A few dressed operators in place of all of T1 and T2: 8 electrons in 6 orbitals of the molecule CH₃FS (SMILES FCS) with its F–C bond stretched to 1.60 Å

The molecule CH₃FS (SMILES FCS), with its F–C bond stretched from 1.36 to 1.60 Å. Bond lengths in Å: C–H4 1.09. We keep 8 electrons in 6 localized RHF/cc-pVDZ orbitals, and freeze the other 26. Filled in the mean field: 1 = σ(F–C), 2 = σ(C–H4), 3 = p(F), 4 = p′(F). Empty: 5 = σ*(F–C), 6 = σ*(C–H4).

H = Σ h_pq E_pq + ½ Σ (pq|rs)(E_pq E_rs − δ_qr E_ps), where E_pq = a_p†a_q + b_p†b_q, and a and b annihilate up and down electrons. Our bounds are for this finite model, defined by these rounded integrals, with h_pq = h_qp, (pq|rs) = (qp|rs) = (rs|pq) and all others zero. Repulsion integrals under 8 were replaced by their mean field. All energies are in millihartree.
h11 = −5045, h22 = −3239, h33 = −4927, h44 = −4929, h55 = −3629, h66 = −2331, h12 = −141, h13 = −1, h14 = −22, h15 = −771, h16 = 66, h23 = −21, h24 = −24, h25 = 188, h26 = −294, h36 = 75, h46 = 98, h56 = 185
(11|11) = 801, (11|22) = 355, (11|33) = 704, (11|44) = 704, (11|55) = 613, (11|66) = 352, (22|22) = 716, (22|33) = 267, (22|44) = 269, (22|55) = 446, (22|66) = 640, (33|33) = 887, (33|44) = 799, (33|55) = 510, (33|66) = 266, (44|44) = 886, (44|55) = 510, (44|66) = 268, (55|55) = 604, (55|66) = 439, (66|66) = 629
(12|12) = 9, (13|13) = 51, (14|14) = 51, (15|15) = 176, (16|16) = 10, (25|25) = 30, (26|26) = 153, (34|34) = 44, (35|35) = 19, (45|45) = 19, (56|56) = 26
(11|12) = 21, (11|15) = 143, (11|16) = −15, (11|25) = −38, (11|26) = 69, (11|36) = −10, (11|46) = −16, (11|56) = −30, (22|14) = 12, (22|15) = −88, (22|16) = 25, (22|24) = −8, (22|26) = 12, (22|46) = 12, (22|56) = −8, (33|12) = 10, (33|15) = 210, (33|16) = −22, (33|25) = −28, (33|26) = 36, (33|36) = −20, (33|46) = −28, (33|56) = −27, (44|12) = 10, (44|15) = 210, (44|16) = −22, (44|25) = −28, (44|26) = 35, (44|36) = −18, (44|46) = −33, (44|56) = −27, (55|12) = 16, (55|25) = −20, (55|26) = 106, (55|56) = −10, (66|14) = 8, (66|15) = −86, (66|16) = 21, (66|46) = 12
(12|25) = −15, (12|26) = 12, (12|56) = −11, (13|35) = 26, (14|45) = 26, (15|16) = −16, (15|26) = −35, (15|36) = −9, (15|46) = −15, (15|56) = −10, (16|25) = −10, (16|56) = −12, (25|56) = 23

Can we bound the energy E of the lowest singlet to within 0.07 with a few well-chosen sums of cubic operators? The variational 2-RDM (two-electron reduced density matrix) lower bound, or bootstrap, is a semidefinite program. Its unknowns are the one- and two-body moments (expectation values), and it minimizes ⟨H⟩ under conditions that the true state meets. The moments that it finds, the minimizer, need not be those of any state. They can be taken real, and averaged over spin rotations. We start with the sum rules ⟨N⟩ = 8, ⟨E_pq N⟩ = 8⟨E_pq⟩ and ⟨S²⟩ = 0, and with ⟨O†O⟩ ≥ 0 for every O that removes two electrons (the P condition), adds two (Q) or moves one (G). The three-index conditions T1 and T2 are large, so we impose them only on a few chosen operators, such as eigenvectors of their matrices at the current minimizer. Each can give a separate inequality, or a row of a small matrix, which covers their combinations too. At each step we try further conditions, shortlist them by their results, and from that list keep the cheapest that meets the target, or else the cheapest that gains at least three quarters as much as the best.

For orbital 1, say, α1 = a1†a1, β1 = b1†b1, α1′ = 1 − α1, n1 = E11, m1 = 2 − n1, S1 is its spin, and z1 projects on zero occupation. A configuration lists the number of electrons in each orbital. The upper bound comes from a trial state, here the lowest singlet eigenvector, at −20945.656. Its main configurations, with their weights rounded down, are 222200 97.6%, 022220 1.3%, 202202 0.76%, 112211 0.09%, 122210 0.07%, 202220 0.02%. Numbers are computed in floating point unless they are called proved. Proved bounds are rounded outwards. Unproved energies and gains can be off by 1 in their last digit, as we round them so that they add up. Working uses the printed numbers, an expectation value given without working uses the unrounded moments, and a 0 may be a small number rounded.

Step 1. P, Q and G give −20946.863, which leaves a gap of 1.207. We show a few of the moments, rounded, in units of 10⁻⁴. We mostly pick ones that differ a lot from the trial state's, or that a test below depends on.
moment | meaning | trial state | minimizer
z2 | σ(C–H4) empty | 80 | 87
m1m2 | holes in σ(F–C) times holes in σ(C–H4) | 16 | 52
m2n5 | holes in σ(C–H4) times electrons in σ*(F–C) | 26 | 69
n5n6 | electrons in σ*(F–C) times electrons in σ*(C–H4) | 20 | 65
E62² | a pair from σ(C–H4) to σ*(C–H4) | −1751 | −1795
E12E65 | electrons from σ(C–H4) to σ(F–C) and from σ*(F–C) to σ*(C–H4) | 105 | 162
E61E52 | electrons from σ(F–C) to σ*(C–H4) and from σ(C–H4) to σ*(F–C) | 13 | 253
Against the trial state, the minimizer changes the terms of H that move no electrons by +1.43. Among the others, it saves most on moving a pair from σ(C–H4) to σ*(C–H4) (−0.68), then two electrons from σ(F–C) and σ(C–H4) to σ*(F–C) and σ*(C–H4) (−0.63), then a pair from σ(F–C) to σ*(F–C) (−0.60).
With K = n5 + n6 electrons excited, ⟨K(K − 1)⟩/⟨K⟩ would be 1 for double excitations alone. It is 1.01 in the trial state and 1.20 in the minimizer, whose excitations come in larger bunches.

Erdahl's T1 condition is ⟨O†O + OO†⟩ ≥ 0 for any sum O of products of three annihilators. The three-body terms cancel. T2 is like T1, but for products of a creator followed by two annihilators.
We count one eigenvector for each spin multiplet, and mark the quartets with a star. T1's lowest eigenvalues are −14, −13, −12, −12, −6.2, −5.6, −5.1. T2's lowest eigenvalues are −25, −23, −22, −22, −19, −19, −18. The lowest eigenvector of T2 begins 0.53 a5†a6b5 + 0.27 b5†b6b5 − 0.26 a5†b6a5 + 0.25 a1†b5a2 + 0.24 b6†b5b1. These terms carry 54% of its weight, and on their own give ⟨O†O + OO†⟩ = 1, so the small terms are what makes it negative.

To find the numbered tests, we scan thousands of simple three-index inequalities at the minimizer, and pick a few that it breaks, favouring short ones with a large estimated gain.

(1) This tests the amplitude for moving two electrons from σ(C–H4) and σ*(F–C) to σ(F–C) and σ*(C–H4) with the T2 operators u = b2†a2a6, v = b2†a1a5 and w = b1†a2a5, writing (u,v) for ⟨u†v + vu†⟩.
(u,u) = ⟨α2β2′α6 + α2′β2α6′⟩ = ⟨α2′ − α2′β2′ − α2′α6 + β2′α6⟩ = 89 − 87 − 87 + 85 = 0
(v,v) = ⟨α1β2′α5 + α1′β2α5′⟩ = ⟨α1′ − α1′β2′ − α1′α5 + β2′α5⟩ = 151 − 14 − 150 + 18 = 5
(w,w) = ⟨β1′α2α5 + β1α2′α5′⟩ = ⟨α2′ − β1′α2′ + β1′α5 − α2′α5⟩ = 89 − 14 + 142 − 16 = 201
(u,v) = ⟨a2†a6†a5a1⟩ = 0
(u,w) = ⟨−a6†b1†b2a5⟩ = −36
(v,w) = ⟨−a2†b2†b1a1⟩ = −25
For O = 5u + 2v + w, (O,O) = 25(0) + 4(5) + 201 + 20(0) + 10(−36) + 4(−25) = −239, which is impossible. The trial state gives 38.

T2′ extends T2 by letting each of its two squares add its own single annihilators, on any of the same orbitals, to O. Three sets in braces give the orbitals for each of O's three factors. Eigenvectors halfway to the trial state are taken at the mean of its moments and the minimizer's. Hastings's perturbative operators are [T, a_p] for empty p and [T†, a_p] for filled p, where T = ½ Σ (pi|qj) E_pi E_qj/(ε_i + ε_j − ε_p − ε_q), over filled i, j and empty p, q, has the double excitations of first-order perturbation theory, and ε is the diagonal of the Fock matrix.
A condition's cost is its number of Lagrange multipliers: one for an equation or inequality, and r(r + 1)/2 for each spin block with r rows, which makes 2034 for P, Q and G. Its gain is the rise in the bound when we add it and solve again.
To search for good orbitals for a type of condition, we estimate the gains of many choices, solve with up to three of the most promising, and list the best. Other candidates may just take the orbitals of a numbered test. In all we solve with 13 conditions, and list 12.
condition | cost | gain
lowest T1 eigenvector | 1 | 0.376
(1) alone | 1 | 0.574
5 lowest T1 eigenvectors as separate inequalities | 5 | 0.572
5 lowest T2 eigenvectors as separate inequalities | 5 | 0.555
10 lowest T1 eigenvectors as separate inequalities | 10 | 0.581
5 lowest T1 eigenvectors as one matrix | 15 | 0.646
5 lowest T2 eigenvectors as one matrix | 15 | 0.636
5 lowest T2 eigenvectors halfway to the trial state as one matrix | 15 | 0.749
10 lowest T2 eigenvectors as one matrix | 39 | 0.689
T1 on {1,2}{1,2}{5,6} | 39 | 0.507
T2′ on the commutators [H, a_p] | 171 | 0.000
T2′ on the perturbative operators | 171 | 0.222
We keep (1) alone, and the gap falls to 0.633.

Step 2. The unit is now 10⁻⁵.
moment | meaning | trial state | minimizer
m2n5 | holes in σ(C–H4) times electrons in σ*(F–C) | 265 | 468
m2n6 | holes in σ(C–H4) times electrons in σ*(C–H4) | 3198 | 3412
n5n6 | electrons in σ*(F–C) times electrons in σ*(C–H4) | 202 | 438
E52² | a pair from σ(C–H4) to σ*(F–C) | −3143 | −4345
E62² | a pair from σ(C–H4) to σ*(C–H4) | −17507 | −17699

T1's lowest eigenvalues are −97, −81, −70, −63, −39, −34, −28. T2's lowest eigenvalues are −161, −139, −132, −122, −106, −98*, −97. The lowest eigenvector of T2 begins 0.52 a6†a5b1 + 0.32 a6†b6a6 + 0.30 b6†b5b1 − 0.24 a5†b6a5 − 0.22 a6†b5a1. These terms carry 57% of its weight, and on their own give ⟨O†O + OO†⟩ = 199.

(2) This tests the amplitude for moving a pair from σ(F–C) to σ(C–H4) with the T1 operators u = a2b2a6, v = a1b2a5 and w = a1b1a6.
(u,u) = ⟨α2β2α6 + α2′β2′α6′⟩ = ⟨α6 + α2′β2′ − α2′α6 − β2′α6⟩ = 894 + 839 − 861 − 845 = 27
(v,v) = ⟨α1β2α5 + α1′β2′α5′⟩ = ⟨α5 + α1′β2′ − α1′α5 − β2′α5⟩ = 1531 + 95 − 1471 − 125 = 30
(w,w) = ⟨α1β1α6 + α1′β1′α6′⟩ = ⟨α6 + α1′β1′ − α1′α6 − β1′α6⟩ = 894 + 1371 − 83 − 88 = 2094
(u,v) = ⟨a2†a6†a5a1⟩ = −5
(u,w) = ⟨a2†b2†b1a1⟩ = 259
(v,w) = ⟨a6†b1†b2a5⟩ = 176
For O = 7u + 5v − w, (O,O) = 49(27) + 25(30) + 2094 + 70(−5) − 14(259) − 10(176) = −1569, which is impossible. The trial state gives 1907. Mixing in 1569/3476 ≈ 45% of the trial state would repair it, so alone it can close at most that much of the gap.

We solve with 11 conditions, and list 10.
condition | cost | gain
lowest T1 eigenvector | 1 | 0.025
lowest T2 eigenvector | 1 | 0.038
(2) alone | 1 | 0.034
5 lowest T1 eigenvectors as separate inequalities | 5 | 0.166
5 lowest T2 eigenvectors as separate inequalities | 5 | 0.136
5 lowest T1 eigenvectors as one matrix | 15 | 0.204
5 lowest T1 eigenvectors halfway to the trial state as one matrix | 15 | 0.241
5 lowest T2 eigenvectors as one matrix | 15 | 0.151
T1 on {6}{1,5}{2,6} | 24 | 0.056
10 lowest T2 eigenvectors as one matrix | 39 | 0.249
We keep the 5 lowest T1 eigenvectors halfway to the trial state as one matrix, and the gap falls to 0.392.

Step 3.
moment | meaning | trial state | minimizer
z2 | σ(C–H4) empty | 799 | 811
m1m2 | holes in σ(F–C) times holes in σ(C–H4) | 156 | 289
m2n5 | holes in σ(C–H4) times electrons in σ*(F–C) | 265 | 434
n5n6 | electrons in σ*(F–C) times electrons in σ*(C–H4) | 202 | 433
E51² | a pair from σ(F–C) to σ*(F–C) | −22885 | −23080

T1's lowest eigenvalues are −55, −49, −41, −33, −22, −12, −7.2. T2's lowest eigenvalues are −89, −79, −75, −73, −67, −63, −59. The lowest eigenvector of T2 begins 0.40 a2†a5b2 − 0.31 a5†b5a2 + 0.28 a5†b6a2 + 0.24 b2†b5b2 − 0.20 b1†b6b2. These terms carry 43% of its weight, and on their own give ⟨O†O + OO†⟩ = 5709.

(3) This tests the amplitude for moving two electrons from σ(C–H4) and σ*(F–C) to σ(F–C) and σ*(C–H4) with the T2 operators u = b2†a2a6, v = b2†a1a5 and w = b1†a2a5.
(u,u) = ⟨α2β2′α6 + α2′β2α6′⟩ = ⟨α2′ − α2′β2′ − α2′α6 + β2′α6⟩ = 857 − 811 − 840 + 805 = 11
(v,v) = ⟨α1β2′α5 + α1′β2α5′⟩ = ⟨α1′ − α1′β2′ − α1′α5 + β2′α5⟩ = 1483 − 93 − 1471 + 125 = 44
(w,w) = ⟨β1′α2α5 + β1α2′α5′⟩ = ⟨α2′ − β1′α2′ + β1′α5 − α2′α5⟩ = 857 − 93 + 1386 − 92 = 2058
(u,v) = ⟨a2†a6†a5a1⟩ = −3
(u,w) = ⟨−a6†b1†b2a5⟩ = −184
(v,w) = ⟨−a2†b2†b1a1⟩ = −153
For O = 7u + 3v + w, (O,O) = 49(11) + 9(44) + 2058 + 42(−3) + 14(−184) + 6(−153) = −627, which is impossible. The trial state gives 203.

We solve with 11 conditions, and list 10.
condition | cost | gain
5 lowest T1 eigenvectors as separate inequalities | 5 | 0.077
5 lowest T2 eigenvectors as separate inequalities | 5 | 0.119
(3) with any coefficients | 6 | 0.050
10 lowest T2 eigenvectors as separate inequalities | 10 | 0.123
5 lowest T1 eigenvectors as one matrix | 15 | 0.108
5 lowest T1 eigenvectors halfway to the trial state as one matrix | 15 | 0.151
5 lowest T2 eigenvectors as one matrix | 15 | 0.128
5 lowest T2 eigenvectors halfway to the trial state as one matrix | 15 | 0.137
5 lowest T1 eigenvectors in one matrix with those kept | 55 | 0.161
T1 on {2}{5,6}{1,2,5,6} | 61 | 0.039
We keep the 10 lowest T2 eigenvectors as separate inequalities, and the gap falls to 0.269.

Step 4.
moment | meaning | trial state | minimizer
z1 | σ(F–C) empty | 1356 | 1363
m1m2 | holes in σ(F–C) times holes in σ(C–H4) | 156 | 263
n5n6 | electrons in σ*(F–C) times electrons in σ*(C–H4) | 202 | 334
E12E65 | electrons from σ(C–H4) to σ(F–C) and from σ*(F–C) to σ*(C–H4) | 1054 | 1238
E61E52 | electrons from σ(F–C) to σ*(C–H4) and from σ(C–H4) to σ*(F–C) | 135 | 814
Against the trial state, the minimizer changes the terms of H that move no electrons by +0.415. Among the others, it saves most on moving two electrons from σ(F–C) and σ(C–H4) to σ*(F–C) and σ*(C–H4) (−0.271), then a pair from σ(C–H4) to σ*(C–H4) (−0.102), then an electron from σ(F–C) to σ*(F–C) (−0.085).

T1's lowest eigenvalues are −46, −36, −18, −11, −8.8, −7.4, −2.6. T2's lowest eigenvalues are −62, −57, −51, −45, −40, −40*, −38*. The lowest eigenvector of T2 begins 0.41 a1†a2b1 − 0.32 a1†b6a2 + 0.24 a1†a6b1 − 0.24 b1†b6b2 − 0.24 a1†a5b1. These terms carry 44% of its weight, and on their own give ⟨O†O + OO†⟩ = 52.

(4) This tests the amplitude for moving two electrons from σ(C–H4) and σ*(F–C) to σ(F–C) and σ*(C–H4) with the T2 operators u = b1†a1a5, v = b1†a1a2 and w = b2†a1a6.
(u,u) = ⟨α1β1′α5 + α1′β1α5′⟩ = ⟨α1′ − α1′β1′ − α1′α5 + β1′α5⟩ = 1470 − 1363 − 1450 + 1367 = 24
(v,v) = ⟨α1β1′α2 + α1′β1α2′⟩ = ⟨β1′ − α1′β1′ + α1′α2′ − β1′α2′⟩ = 1470 − 1363 + 46 − 86 = 67
(w,w) = ⟨α1β2′α6 + α1′β2α6′⟩ = ⟨α1′ − α1′β2′ − α1′α6 + β2′α6⟩ = 1470 − 86 − 76 + 795 = 2103
(u,v) = ⟨−a5†a2α1′ + a5†a2β1′⟩ = −(−10) + (−30) = −20
(u,w) = ⟨−a6†b1†b2a5⟩ = −234
(v,w) = ⟨−a6†b1†b2a2⟩ = 15
For O = 10u + 2v + w, (O,O) = 100(24) + 4(67) + 2103 + 40(−20) + 20(−234) + 4(15) = −649, which is impossible. The trial state gives 472.

We solve with 11 conditions, and list 10.
condition | cost | gain
5 lowest T1 eigenvectors as separate inequalities | 5 | 0.053
5 lowest T2 eigenvectors as separate inequalities | 5 | 0.072
(4) with any coefficients | 6 | 0.008
5 lowest T1 eigenvectors as one matrix | 15 | 0.062
5 lowest T1 eigenvectors halfway to the trial state as one matrix | 15 | 0.074
5 lowest T2 eigenvectors as one matrix | 15 | 0.074
10 lowest T2 eigenvectors as one matrix | 39 | 0.084
T1 on {2}{5,6}{1,5,6} | 42 | 0.014
5 lowest T1 eigenvectors in one matrix with those kept | 55 | 0.092
5 lowest T2 eigenvectors in one matrix with those kept | 94 | 0.123
We keep the 5 lowest T2 eigenvectors in one matrix with those kept, and the gap falls to 0.146.

Step 5.
moment | meaning | trial state | minimizer
m1m2 | holes in σ(F–C) times holes in σ(C–H4) | 156 | 129
m2m4 | holes in σ(C–H4) times holes in p′(F) | 1 | 21
m4n6 | holes in p′(F) times electrons in σ*(C–H4) | 27 | 50
E51² | a pair from σ(F–C) to σ*(F–C) | −22885 | −22936
E62² | a pair from σ(C–H4) to σ*(C–H4) | −17507 | −17598

T1's lowest eigenvalues are −12, −8.9, −6.6, −4.9, −4.1, −2.8, −1.4. T2's lowest eigenvalues are −20, −18, −17, −16, −15, −14, −12. The lowest eigenvector of T2 begins 0.29 a1†a5b1 + 0.26 a4†b2a2 + 0.26 b2†b6b4 + 0.20 a2†a6b4 + 0.20 a2†b5a1 + 0.20 a5†b5a5. These terms carry 34% of its weight, and on their own give ⟨O†O + OO†⟩ = 245.

condition | cost | gain
5 lowest T1 eigenvectors as separate inequalities | 5 | 0.023
5 lowest T2 eigenvectors as separate inequalities | 5 | 0.026
8 lowest T1 eigenvectors as separate inequalities | 8 | 0.023
5 lowest T1 eigenvectors as one matrix | 15 | 0.030
5 lowest T2 eigenvectors as one matrix | 15 | 0.030
5 lowest T2 eigenvectors halfway to the trial state as one matrix | 15 | 0.035
5 lowest T1 eigenvectors in one matrix with those kept | 55 | 0.037
5 lowest T2 eigenvectors in one matrix with those kept | 174 | 0.046
We keep the 5 lowest T2 eigenvectors halfway to the trial state as one matrix, and the gap falls to 0.111.

Step 6.
moment | meaning | trial state | minimizer
m1m2 | holes in σ(F–C) times holes in σ(C–H4) | 156 | 120
m1n6 | holes in σ(F–C) times electrons in σ*(C–H4) | 228 | 191
S1·S5 | spin correlation of σ(F–C) and σ*(F–C) | −125 | −113
E21 | an electron from σ(F–C) to σ(C–H4) | 177 | 198
E62² | a pair from σ(C–H4) to σ*(C–H4) | −17507 | −17614

T1's lowest eigenvalues are −7.9, −5.7, −4.2, −3.6, −3.1, −2.4, −0.7. T2's lowest eigenvalues are −14, −13, −13, −11, −10, −9.5, −8.9. The lowest eigenvector of T2 begins 0.35 b5†b5b1 + 0.34 a5†b5a5 + 0.25 a5†a5b1 + 0.19 a1†a5b1 + 0.18 b2†b6b2. These terms carry 37% of its weight, and on their own give ⟨O†O + OO†⟩ = 4023.

condition | cost | gain
5 lowest T1 eigenvectors as separate inequalities | 5 | 0.010
5 lowest T2 eigenvectors as separate inequalities | 5 | 0.017
10 lowest T2 eigenvectors as separate inequalities | 10 | 0.018
5 lowest T1 eigenvectors as one matrix | 15 | 0.017
5 lowest T2 eigenvectors as one matrix | 15 | 0.019
7 lowest T1 eigenvectors as one matrix | 28 | 0.019
5 lowest T1 eigenvectors in one matrix with those kept | 55 | 0.021
5 lowest T2 eigenvectors in one matrix with those kept | 279 | 0.034
We keep the 5 lowest T2 eigenvectors in one matrix with those kept, and the gap falls to 0.077.

We stop here, at our limit of six steps.

These six additions cost 414, and fall short of the target. Leaving out each addition in turn would lose 0.000, 0.004, 0.000, 0.000, 0.000 and 0.034. For comparison, P, Q and G would leave 0.115 with all of T1 at a cost of 2695, or 0.001 with all of T2′ at a cost of 30201.

For the conditions that we kept, the Lagrange multipliers write H as a constant plus terms with nonnegative expectation values (a sum-of-squares certificate, too long to print). Rounding them and the trial state, checking in exact arithmetic and rounding the result outwards proves −20945.734 ≤ E ≤ −20945.656.
Evaluating the certificate in the trial state shows where the remaining gap is, rounded so as to add up: 0.002 in P, 0.014 in Q, 0.023 in G, 0.003 in step 2's addition and 0.035 in step 6's addition. The other conditions have under 0.001 each.